Ising model on the lattice of A15 chains, with J₁, J₂, J₃, J₄ and h

The infinite lattice of A15 chains has sites (0,2,−1), (2,−1,0), (2,1,0), (0,2,1), (−1,0,2), (1,0,2), repeated with periods (4,0,0), (0,4,0) and (0,0,4), with metric R² = x² + y² + z². Each site has a spin σ = ±1, and H = Σ J σᵢσⱼ − Σ h σᵢ, counting each pair once, with couplings labelled by symmetry class.

class | R² | example | pairs per site
1 | 4 | (2,−1,0) to (2,1,0) | 1
2 | 6 | (2,1,0) to (0,2,1) | 4
3 | 14 | (−2,1,0) to (1,0,2) | 8
4 | 16 | (−2,1,0) to (2,1,0), no site at its midpoint | 2

Bound the ground-state energy per site, E₀, for (J₁, J₂, J₃, J₄, h) = (−4, 3, −2, −1, 1), (12, 2, −4, 1, 5), (5, −1, 1, 1, 1) and (12, 5, −5, −3, 12).

With spatial averages M = ⟨σ⟩ and C = ⟨σᵢσⱼ⟩, the energy per site is E = J₁C₁ + 4J₂C₂ + 8J₃C₃ + 2J₄C₄ − hM. An inequality that holds in every state of a small cluster can be averaged over all the cluster's symmetry images. That makes it a linear constraint on these moments in any configuration, periodic or not. Below, a, b, c, … are the values on a cluster's sites, in order, and brackets give the classes of their pairs. Each step adds a constraint that the last optimum violates, and minimizes E again. The steps were picked from a wider search, with the final certificate known.

For (−4, 3, −2, −1, 1), E = −M − 4C₁ + 12C₂ − 16C₃ − 2C₄. Term by term, E ≥ −35 at the moments (M, C₁, C₂, C₃, C₄) = (1, 1, −1, 1, 1).
On the pair a (2,1,0), b (0,2,1) [in class 2], L₁ = ⟨(1−a)(1−b)⟩ = 1 − 2M + C₂ ≥ 0. It was −2 at the last optimum; now linear programming gives E ≥ −34 at (0, 1, −1, 1, 1).
On the triangle a (−2,−1,0), b (0,2,1), c (1,0,2) [bc in class 2; ab, ac in 3], ⟨(b+c−a)²⟩ = 3 + 2C₂ − 4C₃ ≥ 1, as the sum is odd, so L₂ = 1 + C₂ − 2C₃ ≥ 0. It was −2; now E ≥ −18 at (0, 1, −1, 0, 1).
On (2,−1,0), (2,1,0), (0,2,1) [ab in 1; bc in 2; ac in 3], (b+c−a)² ≥ 1 gives L₃ = 1 − C₁ + C₂ − C₃ ≥ 0. It was −1; now E ≥ −14 at (0, 0, −1, 0, 1).
On (−2,1,0), (2,1,0), (1,0,2) [bc in 2; ac in 3; ab in 4], (b+c−a)² ≥ 1 gives L₄ = 1 + C₂ − C₃ − C₄ ≥ 0. It was −1; now E ≥ −12 at (0, 0, −1, 0, 0).
On (2,1,0), (0,2,1), (1,0,2) [all pairs in class 2], (a+b+c)² ≥ 1 gives L₅ = 1 + 3C₂ ≥ 0. It was −2; now E ≥ −35/3 at (1/3, 1/3, −1/3, 1/3, 1/3).
The certificate is E + 35/3 = (1/2)L₁ + 5L₂ + 4L₃ + 2L₄ + (1/6)L₅, in which no term is negative. From above, a search of periodic cells suggests σ = −1 only where 2x + y + z ≡ 1, 3 mod 8 (12-site cell). Per cell 4 of 12, 32 of 48, 32 of 96 and 8 of 24 pairs are antiparallel, which matches the optimum, so E₀ = −35/3.
Relative to the ordering energy (a uniformly random configuration’s energy minus this one’s), 35/3, the gap went 200%, 191%, 54%, 20%, 2.9%, 0, and dropping one constraint reopens it to 5.7% (L₁), 57% (L₂), 23% (L₃), 11% (L₄) or 2.9% (L₅). For general couplings the multipliers are h/2 on L₁, (J₁ − 8J₃ + 2J₄)/2 on L₂, −J₁ on L₃, −2J₄ on L₄ and (J₁ + 8J₂ + 8J₃ + 2J₄ − h)/6 on L₅. Varying h alone, the proof holds for 0 ≤ h ≤ 2. Above 2 the structure is beaten by σ = +1 everywhere, with moments (1, 1, 1, 1, 1).

For (12, 2, −4, 1, 5), E = −5M + 12C₁ + 8C₂ − 32C₃ + 2C₄. With L₁ to L₅, E ≥ −43 at (1, −1, 1, 1, −1).
On (2,−1,0), (2,1,0) [in class 1], L₆ = ⟨(1−a)(1−b)⟩ = 1 − 2M + C₁ ≥ 0. It was −2; now E ≥ −38 at (0, −1, 1, 1, −1).
On (2,−1,0), (2,1,0), (−1,0,2) [ab in 1; ac, bc in 3], (a+b−c)² ≥ 1 gives L₇ = 1 + C₁ − 2C₃ ≥ 0. It was −2; now E ≥ −21 at (1/3, −1/3, −1/3, 1/3, −1).
On (−2,1,0), (2,1,0), (0,2,3) [ac, bc in 3; ab in 4], (a+b−c)² ≥ 1 gives L₈ = 1 − 2C₃ + C₄ ≥ 0. It was −2/3; now E ≥ −59/3 at (1/3, −1/3, −1/3, 1/3, −1/3).
On the tetrahedron a (2,−1,0), b (2,1,0), c (1,0,2), d (3,0,2) [ab, cd in 1; ac, ad, bc, bd in 2], ⟨(a+b+c+d−1)²⟩ = 5 − 8M + 4C₁ + 8C₂ ≥ 1, so L₉ = 1 − 2M + C₁ + 2C₂ ≥ 0. It was −2/3; now E ≥ −37/2 at (1/2, 0, 0, 1/2, 0).
The certificate is E + 37/2 = (9/2)L₂ + (3/4)L₆ + (19/2)L₇ + 2L₈ + (7/4)L₉. Take σ = −1 only at (1,0,−2), (−2,−1,0), (2,5,0), (0,2,1), (3,0,2), (0,−2,3), with periods (4,4,4), (4,−4,4), (−4,4,4) (24-site cell). Per cell 12 of 24, 48 of 96, 48 of 192 and 24 of 48 pairs are antiparallel, which matches the optimum, so E₀ = −37/2.
Relative to the ordering energy, 37/2, the gap went 132%, 105%, 14%, 6.3%, 0, and dropping one constraint reopens it to 8.1% (L₂), 84% (L₇), 11% (L₈) or 6.3% (L₉). Dropping just L₆ costs nothing. The simpler choice of σ = −1 only where 2x + y + z ≡ 0, 1, 3 mod 8 (12-site cell) has moments (0, −1/3, −1/3, 1/3, −1/3), so the certificate's nonzero term is L₆ = 2/3, and it lies (3/4)·(2/3) = 1/2 above the lower bound.

For (5, −1, 1, 1, 1), E = −M + 5C₁ − 4C₂ + 8C₃ + 2C₄. With L₁ to L₉, E ≥ −19 at (0, −1, 1, −1, −1).
On the sites of L₇, (a+b+c)² ≥ 1 gives L₁₀ = 1 + C₁ + 2C₃ ≥ 0. It was −2; now E ≥ −11 at (0, −1, 1, 0, −1).
On (−2,1,0), (2,1,0), (0,2,1) [ac, bc in 2; ab in 4], (a+b−c)² ≥ 1 gives L₁₁ = 1 − 2C₂ + C₄ ≥ 0. It was −2; now E ≥ −7 at (0, −1, 1, 0, 1).
The certificate is E + 7 = (1/2)L₆ + 4L₁₀ + 2L₁₁ + (1/2)(1 + C₁). Take σ = −1 only at (−1,0,−2), (3,0,−2), (0,−2,−1), (2,−1,0), (−2,1,0), (2,3,0), (0,2,1), (1,0,2), (5,0,2), (0,−2,3), (2,1,4), (0,2,5), with periods (4,4,4), (4,−4,4), (−4,4,4) (24-site cell). Per cell 24 of 24, 48 of 96, 96 of 192 and 48 of 48 pairs are antiparallel, and the moments are (0, −1, 0, 0, −1), so E₀ = −7.
Relative to the ordering energy, 7, the gap went 171%, 57%, 0, and dropping one constraint reopens it to 14% (L₆), 114% (L₁₀) or 57% (L₁₁). The simpler choice of σ = −1 only where 2x + 3y + z ≡ 0, 1, 3 mod 8 (12-site cell) has moments (0, −1/3, 1/3, −1/3, −1/3), so the certificate's nonzero terms are L₆ = 2/3 and 1 + C₁ = 2/3, and it lies (1/2)·(2/3) + (1/2)·(2/3) = 2/3 above the lower bound.

For (12, 5, −5, −3, 12), E = −12M + 12C₁ + 20C₂ − 40C₃ − 6C₄. With L₁ to L₁₁, E ≥ −29 at (1/2, 0, 0, 1/2, 1/2).
On a (−1,0,−2), b (1,0,−2), c (−2,−1,0), d (2,−1,0), e (−2,1,0), f (2,1,0), g (0,−2,1), k (0,2,1), add these lines, whose means follow the arrows:
  −(c + d + e + f) → −4M
  ce + df → 2C₁
  ac + ae + bd + bf + cg + dg + ek + fk → 8C₂
  −(ad + af + ag + ak + bc + be + bg + bk + ck + dk + eg + fg) → −12C₃
  −2gk → −2C₄
Over 2⁸ states the least sum is −8, so L₁₂ = 4 − 2M + C₁ + 4C₂ − 6C₃ − C₄ ≥ 0. It was −1/2; now E ≥ −134/5 at (2/5, −1/5, 0, 2/5, 3/5).
On a (−1,0,−2), b (1,0,−2), c (3,0,−2), d (5,0,−2), e (0,−2,−1), f (4,−2,−1), g (0,2,−1), k (4,2,−1), l (2,−1,0), m (2,1,0), o (0,−2,1), p (4,−2,1), r (0,2,1), s (4,2,1), t (−1,0,2), u (1,0,2), v (3,0,2), w (5,0,2), add:
  e + f + g + k + o + p + r + s − 2(a + d + t + w) − 6(b + c + u + v) − 10(l + m) → −44M
  10lm + 6(ab + bc + cd + tu + uv + vw) + 5(eo + fp + gr + ks) → 66C₁
  5(bl + bm + cl + cm + lu + lv + mu + mv) + 2(ae + ag + df + dk + ot + pw + rt + sw) − (be + bg + cf + ck + ou + pv + ru + sv) → 48C₂
  −2(bf + bk + ce + cg + ov + pu + rv + su) − 5(bo + br + cp + cs + em + eu + fm + fv + gl + gu + kl + kv + lr + ls + mo + mp) − 6(ao + ar + dp + ds + et + fw + gt + kw) → −144C₃
  eg + fk + or + ps − 2(bu + cv + ef + gk + op + rs) − 8(at + dw) → −24C₄
Over 2¹⁸ states the least sum is −98, so L₁₃ = 49 − 22M + 33C₁ + 24C₂ − 72C₃ − 12C₄ ≥ 0. It was −12/5; now E ≥ −290/11 at (5/11, −1/11, 0, 5/11, 3/11).
The certificate is E + 290/11 = 2L₇ + (2/11)L₉ + (42/11)L₁₂ + (2/11)L₁₃. Take σ = +1 everywhere. Per cell 0 of 6, 0 of 24, 0 of 48 and 0 of 12 pairs are antiparallel, and the moments are (1, 1, 1, 1, 1), so −290/11 ≤ E₀ ≤ −26. The gap, (2/11)·2 = 4/11, comes from L₉ = 2. The search did not close it.
Relative to the ordering energy, 26, the gap went 12%, 3.1%, 1.4%, and dropping one constraint widens it to 2.1% (L₇), 1.9% (L₉), 6.3% (L₁₂) or 3.1% (L₁₃).

The searches whose results were kept took 2 s.